Random springs in a harmonic stacked honeycomb lattice: the zero-point energy

Atoms of mass 1 on the infinite stacked honeycomb lattice (honeycomb layers directly above one another) have one displacement x each. A site has 3 in-plane bonds and 2 interlayer bonds. A bond costs ½K(x_i − x_j)², with K = 4 (in-plane) and 1 (interlayer). Independently, with probability 1/2, each in-plane bond has its stiffness multiplied by 3.
Bound the quantum ground-state energy per atom, e, with ħ = 1.

Bounds and ranges, including those in percent, are rounded outwards (lower ends down, upper ends up). Gaps and other percentages come from the printed bounds.

Let ξ = 1 or 3 be the factor on an in-plane bond's stiffness, so that ξ_k = ⟨ξᵏ⟩ = 2, 5, 14, 41. With D the force-constant matrix in mass-weighted coordinates, e = ½ tr √D per atom. This is 1.79739 to 1.79750 if every ξ = 1, and 2.93484 to 2.93508 if every ξ = 3. It is jointly concave in the ξ's and, as a trace norm, jointly convex in their square roots. By Jensen's inequality, the uniform crystal with ξ = 2 gives e ≤ 2.4348, and that with ξ = 1.866 ≤ ⟨√ξ⟩² gives e ≥ 2.3594. Raising one ξ lowers D^(−1/2), and with it the slope of e in any other, so e is also concave in the probability. Two pure domains thus give e ≥ 1/2 × 1.79739 + 1/2 × 2.93484 ≥ 2.3661.

At most μ₀ = 1 mode per atom can have ω > 0. The moments μ_k = tr Dᵏ per atom are sums over closed walks on the springs. Staying on one has the weight K(1/m_i + 1/m_j), and stepping to another at the same atom ±K/m. Using one in-plane bond j times brings a factor ξ_j:
μ₁ = 2 + 12ξ₁ = 26
μ₂ = 6 + 48ξ₁ + 96ξ₂ + 96ξ₁² = 966
μ₃ = 20 + 216ξ₁ + 576ξ₂ + 576ξ₁² + 768ξ₃ + 2304ξ₁ξ₂ + 384ξ₁³ = 42500
μ₄ = 70 + 960ξ₁ + 3072ξ₂ + 3840ξ₁² + 6144ξ₃ + 18432ξ₁ξ₂ + 3072ξ₁³ + 6144ξ₄ + 24576ξ₁ξ₃ + 13824ξ₂² + 21504ξ₁²ξ₂ = 2043334

Now 2e sums ω over the modes, and μ_k sums ω²ᵏ. By Hölder's inequality, e ≤ ½√(μ₀μ₁) ≤ 2.5496 and e ≥ ½√(μ₁³/μ₂) ≥ 2.1327. Polynomials that are nonnegative for ω ≥ 0 and have no odd power beyond ω, summed over the modes, do better:
(ω − 4)²(ω − 7)²(ω² + 22ω + 149) = ω⁶ − 158ω⁴ + 13605ω² − 74536ω + 116816 ≥ 0, so 149072e ≤ 116816μ₀ + 13605μ₁ − 158μ₂ + μ₃, or e ≤ 2.4178.
ω(ω − 4)²(ω − 7)²(149ω³ + 3278ω² + 25589ω + 74536) = 149ω⁸ − 20154ω⁶ + 987029ω⁴ − 25852400ω² + 58436224ω ≥ 0, so 116872448e ≥ 25852400μ₁ − 987029μ₂ + 20154μ₃ − 149μ₄, or e ≥ 2.3168.

Such polynomials with n double roots need the moments up to μ_2n, and the best roots are Gauss nodes. The moments are exact, from an expansion in the fluctuations of ξ with the listed number of terms.
n | μ_2n/μ_(2n−1) | terms | e ≥ | e ≤ | gap/upper bound | seconds from n − 1 to n
2 | 48.1 | 95 | 2.324 | 2.416 | 3.8% | 0.002
3 | 52.7 | 665 | 2.369 | 2.401 | 1.3% | 0.004
4 | 55.3 | 4451 | 2.3827 | 2.3962 | 0.56% | 0.01
5 | 57.2 | 29193 | 2.3882 | 2.3948 | 0.28% | 0.1
6 | 58.5 | 189068 | 2.3905 | 2.3943 | 0.16% | 0.6
7 | 59.5 | 1214572 | 2.39181 | 2.39397 | 0.090% | 5
In all, 2.39181 ≤ e ≤ 2.39397.

The random mixture lies 1.07% to 1.18% above two pure domains. At other probabilities, with n = 6:
probability | μ₁ | μ₂ | e ≥ | e ≤ | excess over domains
0.1 | 16.4 | 374.64 | 1.9180 | 1.9214 | 0.3% to 0.6%
0.25 | 20 | 582 | 2.0989 | 2.1027 | 0.8% to 1.1%
0.75 | 32 | 1398 | 2.6687 | 2.6721 | 0.6% to 0.9%
0.9 | 35.6 | 1680.24 | 2.82888 | 2.83186 | 0.2% to 0.4%